Certified bond orders and charges of a 10-site piece of the triangular lattice in the attractive Hubbard model

The sites, with one orbital each, lie on a triangular grid:

 1   2   3   4
           5   6
     7   8
       9  10

The 13 nearest-neighbour bonds are 1–2–3–4–5–6, 7–8–9–10, 3–5, 4–6, 5–8, 7–9 and 8–10. The Hamiltonian is H = −t Σ hᵢⱼ + U Σ nᵢ↑nᵢ↓, where hᵢⱼ = Σσ (c†ᵢσ cⱼσ + h.c.) hops along a bond. Here t = 1 and U = −2, so energies are in units of t.

Consider the lowest state of this finite lattice model with 10 electrons and total spin S = Sᶻ = 0, or the equal mixture if there are several. We bound its expectation values of 12 local operators X, such as h₁₂, n₇, n₉↑n₉↓ and S₁·S₂. A bond's order is ⟨hᵢⱼ⟩/2.

Bounds are rounded outwards (lower ones down, upper ones up, after a tiny safety margin that can shift even round values). Ratios and percentages come from the printed numbers.

The one-electron levels are −2.970, −2.363, −1.213, 0 (twice), 0.454, 1, 1.345, 1.663 and 2.084, so 10 free electrons close a shell below a gap of 0.454. A Lanczos vector of spin 0 over 63,504 determinants shows that the lowest singlet has ⟨H⟩ ≤ −19.2668, against −18.7740 for the best determinant found, a correlation energy of 0.4928. So that singlet's ⟨X⟩ lies between the least and greatest values over all moments that obey its ceiling on ⟨H⟩, make ⟨A†B⟩ a positive semidefinite matrix, and have ⟨A†Z⟩ = 0 for Z = Σnᵢ − 10 and the total Sᶻ and S⁺. They are also invariant under spin rotations and the symmetry (7↔10). A and B run over 1, cᵢσ, nᵢ, nᵢ↑nᵢ↓, cᵢ↑cᵢ↓ and the spins Sᵢ and the families below, together with adjoints, spin-rotated images and i ↔ j.

level | added | moments | ⟨H⟩ ≥ | room under the ceiling | room/correlation energy | seconds for all X
1 | nᵢ↓cᵢ↑ on the 10 sites | 386 | −19.7342 | 0.4674 | 95% | 2.4
2 | c†ⱼ↓cᵢ↑cᵢ↓ on the 13 bonds | 894 | −19.5975 | 0.3307 | 67% | 16
3 | nᵢcⱼ↑ on the 13 bonds | 1688 | −19.3597 | 0.0929 | 19% | 64
4 | stationarity conditions, ⟨[H, A†B]⟩ = 0, true of any eigenstate, for A and B of the form cᵢ↑ or nᵢ↓cᵢ↑ | 1793 | −19.3573 | 0.0905 | 18% | 90

Each end of each interval on ⟨X⟩ has its own verified certificate.

X | free electrons | level 1 | level 2 | level 3 | level 4 | symmetry-averaged trial state
h₁₂ | 1.586 | [0.28, 1.97] | [0.42, 1.93] | [0.904, 1.755] | [1.056, 1.665] | 1.425
h₂₃ | 1.121 | [0.10, 1.79] | [0.29, 1.72] | [0.653, 1.483] | [0.797, 1.344] | 1.069
h₃₄ | 0.810 | [−0.19, 1.63] | [−0.03, 1.53] | [0.345, 1.224] | [0.556, 1.031] | 0.785
h₃₅ | 0.800 | [−0.26, 1.57] | [−0.10, 1.47] | [0.305, 1.204] | [0.479, 1.047] | 0.776
h₅₈ | 0.470 | [−0.12, 1.47] | [−0.02, 1.36] | [0.213, 0.890] | [0.340, 0.776] | 0.445
h₁₂ − h₅₈ | 1.116 | [−0.56, 1.79] | [−0.40, 1.65] | [0.267, 1.363] | [0.466, 1.197] | 0.980
n₇ | 1.370 | [0.53, 1.72] | [0.65, 1.68] | [1.139, 1.562] | [1.177, 1.493] | 1.427
n₉ | 0.609 | [0.16, 1.43] | [0.19, 1.31] | [0.324, 0.847] | [0.446, 0.752] | 0.536
n₁↑n₁↓ | 0.425 | [0.01, 0.98] | [0.08, 0.96] | [0.299, 0.810] | [0.393, 0.719] | 0.579
n₉↑n₉↓ | 0.093 | [−0.01, 0.64] | [0.00, 0.56] | [0.030, 0.267] | [0.043, 0.240] | 0.107
S₁·S₂ | −0.236 | [−0.44, 0.44] | [−0.39, 0.39] | [−0.308, 0.308] | [−0.225, 0.038] | −0.144
S₅·S₈ | −0.021 | [−0.44, 0.44] | [−0.38, 0.38] | [−0.324, 0.324] | [−0.312, 0.312] | −0.018

Level 3 proves that ⟨h₁₂⟩ > ⟨h₅₈⟩. Level 4 proves that the interaction raises ⟨S₁·S₂⟩. No level proves that the interaction raises ⟨n₉↑n₉↓⟩, as in the trial state. Subtracting level 4's intervals of h₁₂ and h₅₈ would give [0.280, 1.325], 1.43 times as wide as bounding the difference itself. Stationarity narrows the intervals by 4% for S₅·S₈ up to 57% for S₁·S₂.

A worse trial state raises the ceiling. At level 3 the interval for h₅₈ then grows like this:

ceiling raised by | room | interval | width/√room
0 | 0.0929 | [0.213, 0.890] | 2.2
0.09 | 0.1829 | [0.087, 1.041] | 2.2
0.3 | 0.3929 | [−0.117, 1.292] | 2.2
1 | 1.0929 | [−0.547, 1.771] | 2.2

From the first row to the third, the width goes as the room to the power 0.51, near the ½ expected if the least energy at fixed ⟨X⟩ is quadratic in ⟨X⟩.